Extending a lower bound as orbitals are added: the π electrons of the benzenium ion with its C5–H11 bond stretched to 2.10 Å

The benzenium ion (C₆H₇⁺, SMILES C1=C[CH+]C=CC1, with its heavy atoms numbered from the left), with its C5–H11 bond stretched from 1.08 to 2.10 Å. Bond lengths in Å: C1–C2, C4–C5 1.37; C2–C3, C3–C4 1.40. We keep 4 electrons in 5 localized RHF/6-31G orbitals, and freeze the other 38. Filled in the mean field: 1 = π(C3–C4–C5), 2 = π(C1–C2–C3). Empty: 3 = π*(C1–C2), 4 = π*(C4–C5), 5 = π*(C2–C3–C4).

Let a_p and b_p remove an up and a down electron from orbital p, and E_pq = a_p†a_q + b_p†b_q. Then H = Σ h_pq E_pq + ½ Σ (pq|rs) (E_pq E_rs − δ_qr E_ps) is defined by these rounded integrals, with h_pq = h_qp and (pq|rs) = (qp|rs) = (rs|pq). Any others are set to zero. That can drop small repulsion integrals, apart from their mean field, which we add to h. With that and the rounding, this H is only a model of the active space. Energies are in millihartree.
h11 = −1458, h22 = −1459, h33 = −1090, h44 = −1078, h55 = −1179, h12 = −66, h13 = −5, h14 = −54, h15 = 14, h23 = 52, h24 = 5, h25 = 14, h34 = −43, h35 = −68, h45 = 69
(11|11) = 409, (11|22) = 229, (11|33) = 212, (11|44) = 402, (11|55) = 339, (22|22) = 409, (22|33) = 408, (22|44) = 210, (22|55) = 330, (33|33) = 492, (33|44) = 210, (33|55) = 271, (44|44) = 497, (44|55) = 271, (55|55) = 493
(12|12) = 15, (13|13) = 12, (14|14) = 104, (15|15) = 66, (23|23) = 108, (24|24) = 11, (25|25) = 61, (34|34) = 8, (35|35) = 22, (45|45) = 22
(11|12) = 6, (11|13) = 32, (11|14) = 32, (11|15) = 45, (11|23) = −11, (11|24) = 21, (11|25) = −40, (11|34) = 11, (11|35) = 19, (11|45) = 37, (22|12) = 5, (22|13) = −23, (22|14) = 11, (22|15) = −39, (22|23) = −30, (22|24) = −30, (22|25) = 45, (22|34) = 8, (22|35) = −36, (22|45) = −19, (33|12) = −17, (33|13) = −39, (33|15) = −21, (33|23) = 47, (33|24) = −32, (33|25) = 64, (33|34) = −7, (33|35) = −21, (33|45) = −18, (44|12) = −17, (44|13) = 31, (44|14) = −55, (44|15) = 64, (44|24) = 39, (44|25) = −20, (44|34) = −5, (44|35) = 19, (44|45) = 20, (55|12) = 45, (55|13) = 8, (55|14) = 60, (55|15) = −64, (55|23) = −58, (55|24) = −5, (55|25) = −64, (55|34) = 20, (55|35) = −9, (55|45) = 8
(12|14) = 18, (12|15) = −20, (12|23) = −19, (12|25) = −19, (12|34) = 6, (13|14) = 7, (13|15) = 15, (13|23) = −15, (13|24) = 7, (13|25) = −9, (13|34) = 4, (13|45) = 10, (14|15) = 7, (14|23) = −8, (14|24) = −15, (14|25) = −12, (14|34) = 19, (14|35) = 4, (14|45) = 33, (15|23) = 12, (15|24) = 8, (15|25) = 20, (15|35) = 10, (15|45) = 25, (23|24) = 5, (23|25) = −7, (23|34) = −20, (23|35) = 35, (23|45) = 3, (24|25) = −14, (24|34) = −3, (24|35) = 9, (25|35) = −22, (25|45) = −8, (34|35) = −6, (34|45) = 6, (35|45) = 9

We have numbered the empty orbitals roughly in order of falling occupation, from a preliminary diagonalization of the whole active space. We begin with orbitals 1 to 3, dropping every term of H that has another, and then bring back the others one at a time. H, E₀, the operators and the sums over orbitals always refer to the orbitals kept so far.

E₀ is the lowest energy of this finite-basis H for 4 electrons with total spin 0. ⟨H⟩ is linear in the moments γ_pq = ⟨E_pq⟩ and Γ(pq|rs) = ⟨E_pq E_rs⟩ − δ_qr γ_ps, the spin-free one- and two-electron reduced density matrices (RDMs). As H is real, we can take the state to be real, with γ_pq = γ_qp and Γ(pq|rs) = Γ(rs|pq) = Γ(qp|sr). Minimizing ⟨H⟩ over all values of the moments that meet a chosen set of necessary conditions is a semidefinite program, and gives a lower bound (the variational 2-RDM method, or bootstrap).

Our operators are the excitations E_pq, the triplet excitations M_pq = √6 b_p†a_q, the singlet pairs S_pq = b_q a_p + b_p a_q, the triplet pairs T_pq = √6 a_q a_p, the hole pairs S† and T†, and c_p = √2 a_p and c†. The square roots only clear fractions. Averaging a state over all directions of its spin leaves γ and Γ unchanged, so we always do so, for trial states too. Then γ and Γ determine the averages of our operators' products. Normal ordering gives
⟨E_pq†E_rs⟩ = δ_pr γ_qs + Γ(qp|rs)
⟨M_pq†M_rs⟩ = 3δ_pr γ_qs − Γ(qp|rs) − 2Γ(qs|rp)
⟨S_pq†S_rs⟩ = Γ(pr|qs) + Γ(ps|qr)
For holes, add 2δ_pq w_rs + 2δ_rs w_pq − δ_ps w_rq − δ_rq w_ps to each Γ(pq|rs), where w = δ − γ.

The N-representability conditions that we impose are:
- Sum rules, two for the number of electrons and one for the total spin: Σ γ_pp = 4, Σ_r Γ(pq|rr) = 3γ_pq and Σ_r Γ(pr|rq) = 0.
- Box bounds: 0 ≤ γ_pp ≤ 2, 0 ≤ Γ(pp|qq) ≤ 4, and any other γ is within ±1 and Γ within ±2.
- ⟨A†A⟩ ≥ 0 for each single operator A above.
- The square O†O has ⟨O†O⟩ ≥ 0 for every real combination O of the operators in a chosen basis, so that their moment matrix ⟨A†B⟩ is positive semidefinite. It has a block for each type of operator, and the constant 1 counts as type E. Complete blocks give the P (S, T), Q (S†, T†) and G (E, M) conditions. With only two holes, as at the start, Q alone would already be exact.

This H is small enough to diagonalize, so we do that first. To make a trial state, we take the main kets of the exact lowest state, and optimize and round their amplitudes. This trial state, which we don't normalize, gives an upper bound. In its kets, pq creates the singlet pair a_p†b_q† + a_q†b_p†, and pp creates a_p†b_p†.
ψ = 100|11 22⟩ − 15|11 33⟩ − 3|12 33⟩ + 2|11 23⟩ − |22 33⟩
Its energy is U ≈ −4147.227, and its correlation energy, counted from its first ket, is 17.2. The orbitals hold 2.00, 1.95 and 0.05 electrons. By the gap we mean U minus the lower bound, and by a gain or loss a rise or fall of the lower bound. We also solve with complete blocks beforehand, and use that bound and E₀ to judge our progress and decide when to stop.

We start with these operators in the basis:
Complete blocks: E, M, S†, T†
The bound is then −4147.251.

At each step we look for single operators or small groups that would rule out the current minimizer, and shortlist them, mainly by cheap estimates that use ψ. We try each candidate by solving again, and keep the one that raises the bound most per operator. Those that we show or work through are picked afterwards: the winner, and a sample that favours large gains and violations. Choices are made before rounding, and ties or very near ties are broken arbitrarily. Gains, losses and computed bounds follow from the rounded gaps, so a very small gain or loss shows as zero. Moments, matrix entries, weights and other diagnostics are each rounded from unrounded values, so they can disagree in the last digits, or show as zero when small. Numbers are computed in floating point unless they are called proved. Proved bounds are rounded outwards, and the windows between them come from the printed numbers, as do percentages. By the minimizer we mean the optimal moments, taken near their analytic centre if they aren't unique.

We add nothing here, and accept this gap against the 0.024 that complete blocks would leave. We try removing each operator in turn, and drop 10 that add little. We keep these, with a gap of 0.024:
Block E: all but the constant, E11, E13 and E21
Block M: all but M12 and M33
Block S†: all but S13†

The sum-of-squares certificate for the conditions that we chose, rounded to rational numbers and verified in exact arithmetic, proves E₀ ≥ −4147.252.

With the trial state, we have proved −4147.252 ≤ E₀ ≤ −4147.227, a window of 0.025, or 0.15% of ψ's correlation energy. Our earlier diagonalization gave E₀ ≈ −4147.251, so the lower bound is off by 0.001 and the upper by 0.024.

Now bring back orbital 4, π*(C4–C5). That can lower E₀, so the last lower bound need not hold.

As before, we first diagonalize H, solve with complete blocks, and make a trial state:
ψ = 100|11 22⟩ − 15|11 33⟩ − 14|22 44⟩ − 3|12 33⟩ − 3|12 44⟩ + 2|11 23⟩ − 2|14 22⟩ + 2|33 44⟩ + |14 23⟩ − |22 34⟩
Its energy is U ≈ −4162.977, and its correlation energy, counted from its first ket, is 33. The orbitals hold 1.96, 1.95, 0.05 and 0.04 electrons.

With the basis that we have, the bound is −6440.

No operator in the basis acts on the new orbital yet. So for as long as box bounds account for over 30% of the gap, we try whole classes of operators that do, and keep the class that gains most per operator if it closes at least a fifth of the gap. The gap is 2277.
The off-diagonal moments that lower the minimizer's energy most, relative to ψ, are Γ(14|44) = 2 (0.01 in ψ; coefficient −110 in ⟨H⟩, counting every term with this moment), Γ(14|14) = −2 (−0.27 in ψ; coefficient 104 in ⟨H⟩), Γ(24|44) = −2 (0.00 in ψ; coefficient 78 in ⟨H⟩) and Γ(24|33) = 2 (0.00 in ψ; coefficient −64 in ⟨H⟩).
add | gain
E14, E24, E34 | 828
E14, E24, E34, E41, E42, E43, E44 | 2125
E41, E42, E43 | 832
M14, M24, M34 | 1415
M14, M24, M34, M41, M42, M43, M44 | 2178
M41, M42, M43 | 948
S14, S24, S34, S44 | 814
S14†, S24†, S34†, S44† | 1558
T14, T24, T34 | 48
T14†, T24†, T34† | 1
We keep M14, M24 and M34.

The dual solution is a certificate: it writes ⟨H⟩ as the bound plus nonnegative terms, such as weighted squares. A term's slack is its value in ψ, so the slacks add up to the gap and show where the bound, or ψ, falls short. In a tight certificate, an operator's square can therefore have a large weight only if the operator nearly annihilates ψ. A certificate's split into squares isn't unique, so squares that we quote in different places can come from different splits.

The gap is 862.
Terms with most slack, taking at most one from each block: 104(2 + Γ(14|14)) has 180; 138(1 − γ24) has 138.
Off the diagonal, the energy is lowered most by Γ(14|44) = 1.72 (0.01 in ψ; coefficient −110 in ⟨H⟩), Γ(14|14) = −2 (−0.27 in ψ; coefficient 104 in ⟨H⟩), Γ(24|44) = −1.72 (0.00 in ψ; coefficient 78 in ⟨H⟩) and Γ(24|33) = 1.61 (0.00 in ψ; coefficient −64 in ⟨H⟩).
add | gain
E14, E24, E34 | 363
E14, E24, E34, E41, E42, E43, E44 | 807
E41, E42, E43 | 283
M41, M42, M43 | 659
M41, M42, M43, M44 | 763
S14, S24, S34, S44 | 279
S14†, S24†, S34†, S44† | 683
T14, T24, T34 | 2
T14†, T24†, T34† | 18
We keep M41, M42 and M43.

If a square averages to −v at the minimizer, forcing it up to zero should raise the bound by about kv²/2, where k is its stiffness. A new operator often gains more than that, since it allows other squares too. One extra solve gives the stiffness of every square: 1/k = gᵀ(∇²Φ)⁻¹g, where g is the gradient of that average with respect to the independent moments, and Φ = −μ Σ log det is the interior-point solver's barrier, summed over the blocks and scalar inequalities, at the central path's point with μ = gap/200.

Step 1. The gap is 202.6. We try 27 candidates, and show 10.
Terms with most slack: the square of M43 − M41 + 0.89 M23 − 0.84 M24 + … with weight 5.7 has 73; the square of E33 − 0.81 E12 + 0.7 E23 + 0.68 E32 + … with weight 27 has 37.
(a) The minimizer has Γ(11|14) = −0.67 (−0.04 in ψ; coefficient 64 in ⟨H⟩), Γ(11|11) = 0.80 (1.95 in ψ), γ11 = 1.34, γ14 = −0.10, γ44 = 0.66, Γ(11|44) = 0 and Γ(14|41) = 0. For O = S14† + 0.9 S11†,
⟨O†O⟩ = [2 − γ11 − γ44 + Γ(11|44) + Γ(14|41)] + 0.81[4 − 4γ11 + 2Γ(11|11)] + 1.8[2Γ(11|14) − 2γ14] = 0.00 + 0.19 − 2.05 = −1.86, against 0.05 in ψ.
Adding S14† would give the enlarged matrix the lowest eigenvalue −1.1, whose eigenvector's square has stiffness 150, which suggests a gain of 91. It gains 77.6.
(b) The minimizer has Γ(33|34) = 2 (0.00 in ψ; coefficient −14 in ⟨H⟩), γ33 = 0.75, Γ(33|33) = 0.62, Γ(33|44) = 0.46 and Γ(34|43) = −0.33. For O = M33 + 0.9 M43,
⟨O†O⟩ = [3γ33 − 3Γ(33|33)] + 0.81[3γ33 − 2Γ(33|44) − Γ(34|43)] − 5.4Γ(33|34) = 0.39 + 1.34 − 10.80 = −9.07, against 0.12 in ψ.
Adding M33 would give eigenvalue −8.9 and stiffness 1.1, so we expect 44. It gains 104.0.
(c) The minimizer has Γ(34|44) = −1.51 (0.00 in ψ; coefficient −10 in ⟨H⟩), γ34 = 0.28 and Γ(44|44) = 0.66. For O = M44 − 0.9 M43,
⟨O†O⟩ = [3γ44 − 3Γ(44|44)] + 0.81[3γ33 − 2Γ(33|44) − Γ(34|43)] − 1.8[3γ34 − 3Γ(34|44)] = 0.00 + 1.34 − 9.67 = −8.33, against 0.12 in ψ.
Adding M44 would give eigenvalue −9.2 and stiffness 1.2, so we expect 51. It gains 104.0.
Gains from other candidates: E34 → 34.7; S11 and S14 → 42.1; S14 and S44 → 95.1; S33 and S34 → 7.1; S13† → 9.8; S13†, S34† and S44† → 96.4; S44† → 45.9.
We keep M33, which flips the spin in π*(C1–C2).

Step 2. The gap is 98.6. We try 24 candidates, and show 12.
(a) The minimizer has Γ(11|11) = 1.07 (1.95 in ψ), Γ(11|14) = −0.38 (−0.04 in ψ; coefficient 64 in ⟨H⟩), γ44 = 0.50 (0.04 in ψ), γ11 = 1.50, γ14 = −0.11, Γ(11|44) = 0 and Γ(14|41) = 0. For O = S14† + 0.9 S11†,
⟨O†O⟩ = [2 − γ11 − γ44 + Γ(11|44) + Γ(14|41)] + 0.81[4 − 4γ11 + 2Γ(11|11)] + 1.8[2Γ(11|14) − 2γ14] = 0.00 + 0.11 − 0.97 = −0.86, against 0.047 in ψ.
Adding S14† would give eigenvalue −0.57 and stiffness 290, so we expect 47. It gains 35.3.
(b) The minimizer has γ33 = 0.56 (0.05 in ψ), Γ(22|22) = 1.00 (1.95 in ψ), γ22 = 1.44, Γ(22|33) = 0.04 and Γ(33|33) = 0.11. For O = E33 + 0.8 E22 − 1.5,
⟨O†O⟩ = [γ33 + Γ(33|33)] + 0.64[γ22 + Γ(22|22)] + 2.25 + 1.6Γ(22|33) − 3γ33 − 2.4γ22 = 0.67 + 1.56 + 2.25 + 0.06 − 1.68 − 3.46 = −0.60, against 0.019 in ψ.
Adding the constant would give eigenvalue −0.23 and stiffness 2500, so we expect 66. It gains 70.4.
(c) The minimizer has γ22 = 1.44 (1.95 in ψ) and Γ(11|33) = 0.83 (0.09 in ψ). For A = M12 and B = M13,
⟨A†A⟩ = 3γ22 − 2Γ(11|22) − Γ(12|21) = 0
⟨A†B⟩ = 3γ23 − 2Γ(11|23) − Γ(12|31) = −0.73, ⟨B†B⟩ = 3γ33 − 2Γ(11|33) − Γ(13|31) = 0.23
So O = A + 0.9B has ⟨O†O⟩ = −1.1, against 0.12 in ψ.
Adding M12 would give eigenvalue −1.2 and stiffness 75, so we expect 54. It gains 41.6.
Gains from other candidates: E11 → 39.3; E14 → 6.4; E21 → 2.7; E43 → 5.4; S11 and S14 → 13.5; S14 and S44 → 32.1; S24† → 6.5; S34† → 2.3; S44† → 33.3.
We keep the constant.

Step 3. The gap is 28.23. We try 22 candidates, and show 6.
Terms with most slack: the square of M24 − 0.81 M13 + 0.77 M43 + 0.69 M23 + … with weight 12 has 8; the square of E33 + 0.96 E23 + 0.81 E22 − 1.69 + … with weight 112 has 2.3.
Off the diagonal, the energy is lowered most by Γ(14|14) = −0.40 (−0.27 in ψ; coefficient 104 in ⟨H⟩), γ12 = 0.09 (0.02 in ψ; coefficient −132 in ⟨H⟩), Γ(14|23) = 0.64 (0.04 in ψ; coefficient −16 in ⟨H⟩) and Γ(23|23) = −0.38 (−0.29 in ψ; coefficient 108 in ⟨H⟩).
add | lowest eigenvector of the enlarged matrix | eigenvalue −v | eigenvector's square in ψ | k | kv²/2 | gain
E14 | 0.8 E14 − 0.6 E23 − 0.3 E32 + 0.07 E22 + … | −0.29 | 0.15 | 120 | 5.0 | 5.75
E41 | 0.9 E23 − 0.3 E41 + 0.2 E32 − 0.06 E31 + … | −0.21 | 0.18 | 160 | 3.5 | 7.13
E43 | 0.7 E12 + 0.6 E43 − 0.2 E33 − 0.2 + … | −0.084 | 0.050 | 200 | 0.71 | 1.07
M12 | 0.7 M12 + 0.4 M24 + 0.4 M22 − 0.3 M11 + … | −0.37 | 0.086 | 17 | 1.2 | 6.01
S44† | 0.8 S11† + 0.6 S22† + 0.2 S44† + 0.2 S33† + … | −0.13 | 0.074 | 270 | 2.3 | 3.42
T13†, T14†, T24† | 0.7 T24† + 0.6 T13† + 0.4 T14† | −0.20 | 0.11 | 72 | 1.4 | 1.95
We keep E41, which moves an electron from π(C3–C4–C5) to π*(C4–C5).

In tables, O combines the new operators, and perhaps some already in the basis, so that its square has a negative average at the minimizer.

Steps 4 to 13, showing only what we keep:
step | gap | add | O | ⟨O†O⟩ | in ψ | gain
4 | 21.10 | M12 | M12 + 0.9 M22 + 0.5 M24 | −0.31 | 0.085 | 5.58
5 | 15.52 | E14 | E14 − 0.8 E23 + 0.3 E41 − 0.2 E32 | −0.13 | 0.058 | 2.44
6 | 13.08 | E13 | E14 + 0.5 E13 + 0.4 E23 + 0.2 E41 + 0.1 | −0.015 | 0.016 | 2.93
7 | 10.15 | E21 | E23 + 0.9 E33 − 0.6 E21 + 0.6 E22 + 0.18 E32 − 1.3 | −0.022 | 0.025 | 2.51
8 | 7.64 | E24 | E13 + E24 + 0.1 E31 | −0.033 | 0.020 | 1.87
9 | 5.77 | S44† | S11† + S22† + 0.2 S33† + 0.2 S44† | −0.17 | 0.026 | 1.34
10 | 4.43 | E42 | E14 − 0.4 E13 − 0.4 E24 + 0.16 E41 − 0.1 E42 + 0.03 E22 | −0.0047 | 0.010 | 0.84
11 | 3.59 | E34 | E33 + 0.8 E24 + 0.76 E22 − 0.7 E13 − 0.7 E34 − 1.5 | −0.014 | 0.028 | 0.74
12 | 2.848 | E11 | E23 − 0.2 E11 + 0.15 E32 − 0.03 E31 + 0.37 | −0.0023 | 0.0035 | 0.361
13 | 2.487 | E43 | E24 − 0.8 E23 + 0.2 E12 + 0.2 E43 − 0.1 E32 + 0.06 E31 | −0.0020 | 0.0086 | 0.354

With 19 operators added, the gap is 2.133. We stop here, and accept this gap against the 1.086 that complete blocks would leave. We try removing each operator in turn, and drop M43 and S12†, which add little. The gap is then 2.171.

The sum-of-squares certificate for the conditions that we chose, rounded to rational numbers and verified in exact arithmetic, proves E₀ ≥ −4165.148.

With the trial state, we have proved −4165.148 ≤ E₀ ≤ −4162.976, a window of 2.172, or 6.6% of ψ's correlation energy. Our earlier diagonalization gave E₀ ≈ −4163.646, so the lower bound is off by 1.502 and the upper by 0.670.

Now bring back orbital 5, π*(C2–C3–C4).

As before, we first diagonalize H, solve with complete blocks, and make a trial state:
ψ = 200|11 22⟩ − 29|11 33⟩ − 27|22 44⟩ − 14|22 55⟩ − 12|11 55⟩ − 6|12 33⟩ − 6|12 44⟩ + 6|12 55⟩ − 6|22 35⟩ + 5|11 45⟩ + 4|11 23⟩ − 4|14 22⟩ + 4|14 23⟩ − 3|11 44⟩ + 3|12 34⟩ + 3|13 25⟩ − 3|15 24⟩ − 3|22 33⟩ + 3|33 44⟩ + 3|33 55⟩ + 2|11 24⟩ − 2|13 22⟩ + 2|14 25⟩ − 2|15 22⟩ − 2|15 23⟩ − 2|22 34⟩ + 2|44 55⟩
Its energy is U ≈ −4176.787, and its correlation energy, counted from its first ket, is 47. The orbitals hold 1.94, 1.94, 0.05, 0.04 and 0.03 electrons.

With the basis that we have, the bound is −10424.

The gap is 6247.
Terms with most slack: 137(2 + Γ(15|44)) has 275; 137(2 + Γ(25|33)) has 275; 127(2 − Γ(14|44)) has 254.
Off the diagonal, the energy is lowered most by Γ(25|55) = 2 (0.00 in ψ; coefficient −128 in ⟨H⟩), Γ(15|44) = −2 (0.00 in ψ; coefficient 128 in ⟨H⟩), Γ(25|33) = −2 (0.00 in ψ; coefficient 128 in ⟨H⟩) and Γ(15|55) = 2 (0.00 in ψ; coefficient −128 in ⟨H⟩).
add | gain
E15, E25, E35, E45 | 4105
E15, E25, E35, E45, E51, E52, E53, E54, E55 | 6198
E51, E52, E53, E54 | 3947
M15, M25, M35, M45 | 3687
M15, M25, M35, M45, M51, M52, M53, M54, M55 | 5675
M51, M52, M53, M54 | 3526
S15, S25, S35, S45, S55 | 1503
S15†, S25†, S35†, S45†, S55† | 2946
T15, T25, T35, T45 | 3
T15†, T25†, T35†, T45† | 0
We keep E15, E25, E35 and E45.

The gap is 2142.
Off the diagonal, the energy is lowered most by Γ(25|55) = 2 (0.00 in ψ; coefficient −128 in ⟨H⟩), Γ(15|44) = −2 (0.00 in ψ; coefficient 128 in ⟨H⟩), Γ(15|55) = 2 (0.00 in ψ; coefficient −128 in ⟨H⟩) and Γ(14|55) = −2 (0.00 in ψ; coefficient 120 in ⟨H⟩).
add | gain
E51, E52, E53, E54 | 1043
E51, E52, E53, E54, E55 | 2093
M15, M25, M35, M45 | 893
M15, M25, M35, M45, M51, M52, M53, M54, M55 | 1887
M51, M52, M53, M54 | 780
S15, S25, S35, S45, S55 | 944
S15†, S25†, S35†, S45†, S55† | 1137
T15, T25, T35, T45 | 18
T15†, T25†, T35†, T45† | 1
We keep E51, E52, E53, E54 and E55.

Step 1. The gap is 48.6. We try 26 candidates, and show 10.
Terms with most slack: the square of E55 − 0.91 E15 − 0.77 E25 − 1.38 + … with weight 91 has 19.
(a) The minimizer has Γ(15|15) = −0.50 (−0.14 in ψ; coefficient 66 in ⟨H⟩), Γ(25|25) = −0.46 (−0.12 in ψ; coefficient 61 in ⟨H⟩), Γ(11|11) = 1.77 (1.93 in ψ), γ11 = 1.84, γ22 = 1.84, γ55 = 0.15, Γ(12|12) = 0.01, Γ(22|22) = 1.79 and Γ(55|55) = 0. For O = S11† + 0.9 S22† + 0.5 S55†,
⟨O†O⟩ = [4 − 4γ11 + 2Γ(11|11)] + 0.81[4 − 4γ22 + 2Γ(22|22)] + 0.25[4 − 4γ55 + 2Γ(55|55)] + 3.6Γ(12|12) + 2Γ(15|15) + 1.8Γ(25|25) = 0.18 + 0.18 + 0.85 + 0.04 − 1.00 − 0.83 = −0.58, against 0.74 in ψ.
Adding S55† would give eigenvalue −0.46 and stiffness 65, so we expect 6.9. It gains 9.6.
(b) The minimizer has Γ(11|55) = 0.14 (0.02 in ψ) and Γ(15|51) = 0.05. For O = M15 − 0.3 M51,
⟨O†O⟩ = [3γ55 − 2Γ(11|55) − Γ(15|51)] + 0.09[3γ11 − 2Γ(11|55) − Γ(15|51)] + 1.8Γ(15|15) = 0.12 + 0.47 − 0.90 = −0.31, against 0.32 in ψ.
Adding M15 and M51 would give eigenvalue −0.45 and stiffness 25, so we expect 2.5. They gain 6.5, and separately they gain 1.4 and 0.3.
Gains from other candidates: M35 → 1.1; M45 → 1.5; M51 → 0.3; S11, S22 and S55 → 8.2; S11 and S55 → 4.2; S14† → 0.4; S15† → 0.1; S45† → 0.5.
We keep S55†, which puts a singlet pair into π*(C2–C3–C4).

Step 2. The gap is 39.0. We try 25 candidates, and show 9.
(a) The minimizer has Γ(11|15) = −0.10 (−0.02 in ψ; coefficient 90 in ⟨H⟩) and γ11 = 1.84 (1.94 in ψ). For A = M15, B = M11 and C = M14,
⟨A†A⟩ = 3γ55 − 2Γ(11|55) − Γ(15|51) = 0.17
⟨A†B⟩ = 3γ15 − 3Γ(11|15) = 0.24, ⟨B†B⟩ = 3γ11 − 3Γ(11|11) = 0.13
⟨A†C⟩ = 3γ45 − 2Γ(11|45) − Γ(14|51) = −0.21, ⟨B†C⟩ = 3γ14 − 3Γ(11|14) = 0.06, ⟨C†C⟩ = 3γ44 − 2Γ(11|44) − Γ(14|41) = 0.23
So O = A − 0.9B + 0.6C has ⟨O†O⟩ = −0.39, against 0.087 in ψ.
Adding M15 would give eigenvalue −0.28 and stiffness 53, so we expect 2.1. It gains 2.6.
(b) The minimizer has Γ(22|22) = 1.81 (1.93 in ψ) and Γ(25|25) = −0.28 (−0.12 in ψ; coefficient 61 in ⟨H⟩). For A = S22†, B = S13†, C = S33† and D = S55†,
⟨A†A⟩ = 4 − 4γ22 + 2Γ(22|22) = 0.2378
⟨A†B⟩ = 2Γ(12|32) = −0.0046, ⟨B†B⟩ = 2 − γ11 − γ33 + Γ(11|33) + Γ(13|31) = 0.107
⟨A†C⟩ = 2Γ(23|23) = −0.7223, ⟨B†C⟩ = −2γ13 + 2Γ(13|33) = 0.107, ⟨C†C⟩ = 4 − 4γ33 + 2Γ(33|33) = 3.739
⟨A†D⟩ = 2Γ(25|25) = −0.568, ⟨B†D⟩ = 2Γ(15|35) = 0.075, ⟨C†D⟩ = 2Γ(35|35) = −0.025, ⟨D†D⟩ = 4 − 4γ55 + 2Γ(55|55) = 3.45
So O = A − 0.3B + 0.2C + 0.17D has ⟨O†O⟩ = −0.0048, against 0.074 in ψ.
Adding S13† would give eigenvalue −0.0093 and stiffness 290, so we expect less than 0.1. It gains 0.0.
Gains from other candidates: M25 → 1.8; M44 → 0.2; M45 → 1.5; M55 → 0.2; S15† → 1.1; S15†, S25† and S35† → 3.9; S45† → 0.7.
We keep M15, which moves an electron from π*(C2–C3–C4) to π(C3–C4–C5) and flips its spin. Since M15 takes an electron from the nearly empty π*(C2–C3–C4), it nearly annihilates ψ, and its square averages to only 0.041 there. The new certificate has M15 in the square of M15 + 0.95 M14 − 0.69 M11 − 0.48 M13 + …, with weight 6.6, and its cross terms with M15 supply 27 of the coefficient 90 of Γ(11|15) in ⟨H⟩.

Steps 3 to 8, showing only what we keep:
step | gap | add | O | ⟨O†O⟩ | in ψ | gain
3 | 36.4 | M25 | M22 − M25 + 0.5 M23 | −0.25 | 0.081 | 2.2
4 | 34.2 | M51 | M15 + 0.4 M25 − 0.2 M51 − 0.1 M31 | −0.10 | 0.13 | 2.1
5 | 32.1 | M52 | M25 + 0.5 M15 − 0.2 M52 + 0.1 M42 − 0.1 M51 | −0.075 | 0.13 | 1.3
6 | 30.8 | S35† | S11† + 0.2 S35† + 0.2 S44† + 0.2 S55† | −0.051 | 0.13 | 1.3
7 | 29.50 | T14, T15, T23, T25 | T14 − T23 + 0.9 T15 + 0.8 T25 | −0.24 | 0.016 | 4.80
8 | 24.70 | S45† | S22† + 0.2 S33† − 0.2 S45† + 0.1 S55† | −0.040 | 0.068 | 0.98

Step 9. The gap is 23.72. We try 44 candidates, and show 5.
Slack in each block or other part of the certificate, leaving out any that rounds to zero: E 18.4, M 2.0, S† 2.4, T 0.9.
Off the diagonal, the energy is lowered most by Γ(14|14) = −0.34 (−0.26 in ψ; coefficient 104 in ⟨H⟩), Γ(25|25) = −0.23 (−0.12 in ψ; coefficient 61 in ⟨H⟩) and Γ(15|15) = −0.24 (−0.14 in ψ; coefficient 66 in ⟨H⟩).
Gains from some candidates: M43 → 0.27; S11, S44 and S55 → 0.83; S23 and S25 → 0.04; S14† → 0.49; T24 → 0.53.
A larger group can help where its members can't. So when progress is slow, we may also add many of a block's operators at once, and repeatedly drop those that the certificate needs least. Of the groups along the way that are small enough for one step (never over 14) and keep over 15% of the gain that the pruning starts with, we take the one that gains most per operator. Blocks that are hardly violated or lack fewer than four operators are left out. A dash means that the operators added gain too little to be worth pruning, or that pruning left no such group.
block | lowest eigenvalue if complete | missing operators | gain from all | group left by pruning | its gain | per operator
M | −0.32 | 7 | 1.97 | M45, M54, M55 | 1.02 | 0.34
S | −0.40 | 15 | 14.93 | S11, S12, S14, S15, S22, S23, S24, S25, S33, S35, S44, S45, S55 | 13.51 | 1.04
S† | −0.063 | 7 | 1.33 | – | – | –
T | −0.046 | 6 | 1.27 | – | – | –
We keep S11, S12, S14, S15, S22, S23, S24, S25, S33, S35, S44, S45 and S55.

With 33 operators added, the gap is 10.21. We stop here to keep the program small. We try removing each operator in turn, and drop M22 and S23†, which add little. The gap is then 10.45.

The sum-of-squares certificate for the conditions that we chose, rounded to rational numbers and verified in exact arithmetic, proves E₀ ≥ −4187.25. These are some of its main squares:
weight | operator | slack
98 | E22 + 0.86 E33 − 0.53 E13 − 1.8 + … | 2.5
83 | E14 + 0.23 E55 − 0.23 E25 − 0.37 + … | 1.0
72 | S44 + 0.38 S15 + 0.3 S45 + 0.17 S11 + … | 0.3
71 | S33 + 0.29 S25 + 0.18 S22 − 0.16 S35 + … | 0.4
35 | M23 − 0.63 M33 − 0.32 M25 − 0.23 M11 + … | 0.5
Since E14 takes an electron from the nearly empty π*(C4–C5), it nearly annihilates ψ, and its square averages to only 0.042 there.
To see why S44 and S11 go together, note that S44|22 44⟩ = S11|11 22⟩. These kets have amplitudes −27 and 200 in ψ, so they cancel in S44 + 0.14 S11. Its square averages to 0.0080 in ψ, against 0.077 for S44 alone.
Note that S33|11 33⟩ = S22|11 22⟩. These kets have amplitudes −29 and 200 in ψ, so they cancel in S33 + 0.14 S22. Its square averages to 0.0081 in ψ, against 0.088 for S33 alone.

With the trial state, we have proved −4187.25 ≤ E₀ ≤ −4176.78, a window of 10.47, or 22% of ψ's correlation energy. Our earlier diagonalization gave E₀ ≈ −4177.51, so the lower bound is off by 9.74 and the upper by 0.73.

Here is a summary, with the gaps that complete blocks would leave, alone and with the T1 and T2 conditions (⟨O†O + OO†⟩ ≥ 0 for every cubic O):
orbitals | operators kept | gap | with P, Q and G | with T1 and T2 too
3 | 18 | 0.024 | 0.024 | 0.024
4 | 35 | 2.171 | 1.086 | 0.669
5 | 66 | 10.45 | 5.24 | 0.739